A ring of 23 squares around 1/2 of a flux quantum

· A B · · ·
C D E F G ·
H ○ ○ I J ·
K L ○ M N O
P Q R S T ·
U V · W · ·

A flux f = 1/2 threads the hole ○, and the lettered unit squares are field-free, with Neumann walls. Bound the lowest eigenvalue λ₁ of the continuum magnetic Laplacian.

Bounds, including those on the difference between two levels, are rounded outwards (lower ones down, upper ones up). Gaps and that difference come from the printed bounds.

For an upper bound, let ψ have constant modulus, and let its phase change only across the strips from the hole to the outside: H and R of length 1; AD, BE, IJ and KL of length 2; LQV and MNO of length 3. They cross at right angles in L, and add like resistors, to Σ1/length = 14/3, so λ₁ ≤ π²/(23×14/3) ≤ 0.0920.

From below, split ψ into its means on the squares and a remainder, which costs at least π². That gives 1/λ₁ ≤ 1/a + 1/π², where a is the lowest level of the squares' graph Laplacian, with the phase π on QR. Less 0.0357, that matrix has these Gaussian pivots:

square | neighbours | diagonal | pivot
A | B D | 1.9643 | 1.964
B | A E | 1.9643 | 1.455
C | D H | 1.9643 | 1.964
D | A C E | 2.9643 | 1.768
E | B D F | 2.9643 | 1.247
F | E G I | 2.9643 | 2.162
G | F J | 1.9643 | 1.502
H | C K | 1.9643 | 1.129
I | F J M | 2.9643 | 2.328
J | G I N | 2.9643 | 1.537
K | H L P | 2.9643 | 2.045
L | K Q | 1.9643 | 1.475
M | I N S | 2.9643 | 2.312
N | J M O T | 3.9643 | 2.480
O | N | 0.9643 | 0.561
P | K Q U | 2.9643 | 2.298
Q | L P R V | 3.9643 | 2.502
R | Q S | 1.9643 | 1.565
S | M R T W | 3.9643 | 2.688
T | N S | 1.9643 | 0.537
U | P V | 1.9643 | 1.355
V | Q U | 1.9643 | 0.202
W | S | 0.9643 | 8.4×10⁻⁵

All 23 are positive, so a > 0.0357 and λ₁ ≥ 0.0355. On Crouzeix–Raviart triangles of diameter h:

h | edges | Liu's bound | linear Ritz | gap/Ritz | time
1 | 155 | 0.0396 | 0.0510 | 22% | 10 ms
1/2 | 586 | 0.0424 | 0.0470 | 9.8% | 30 ms
1/4 | 2276 | 0.0436 | 0.0455 | 4.2% | 50 ms
1/8 | 8968 | 0.04420 | 0.04492 | 1.6% | 0.3 s

Given Liu's bound on a higher level, Lehmann–Goerisch with quartic elements encloses two.

f | graph bound | given | λ₁ | λ₂ | strips' bound
1/12 | 0.00123 | λ₃ ≥ 0.242 | 0.001547 to 0.001549 | 0.1670 to 0.1671 | π²/3864 ≤ 0.00256
1/6 | 0.00495 | λ₃ ≥ 0.264 | 0.006163 to 0.006165 | 0.1448 to 0.1449 | π²/966 ≤ 0.0103
1/4 | 0.0109 | λ₃ ≥ 0.286 | 0.01374 to 0.01375 | 0.1212 to 0.1213 | 3π²/1288 ≤ 0.0230
1/3 | 0.0192 | λ₃ ≥ 0.305 | 0.02405 to 0.02406 | 0.09873 to 0.09875 | 2π²/483 ≤ 0.0409
5/12 | 0.0290 | λ₃ ≥ 0.318 | 0.03623 to 0.03624 | 0.07904 to 0.07905 | 25π²/3864 ≤ 0.0639
1/2 | 0.0355 | λ₃ ≥ 0.322 | 0.04455 to 0.04456 | 0.06819 to 0.06820 | 3π²/322 ≤ 0.0920

At f = 1/2 they avoid crossing by 0.0236 to 0.0237, and the lower quartic state has these probabilities, in percent and uncertified:

  · 1.7 2.4   ·   ·   ·
0.2 1.2 2.8 5.0 6.2   ·
0.2   ○   ○ 6.2 6.8   ·
1.6 2.4   ○ 7.0 7.5 8.0
2.9 3.5 5.2 7.0 7.6   ·
3.5 3.8   · 7.3   ·   ·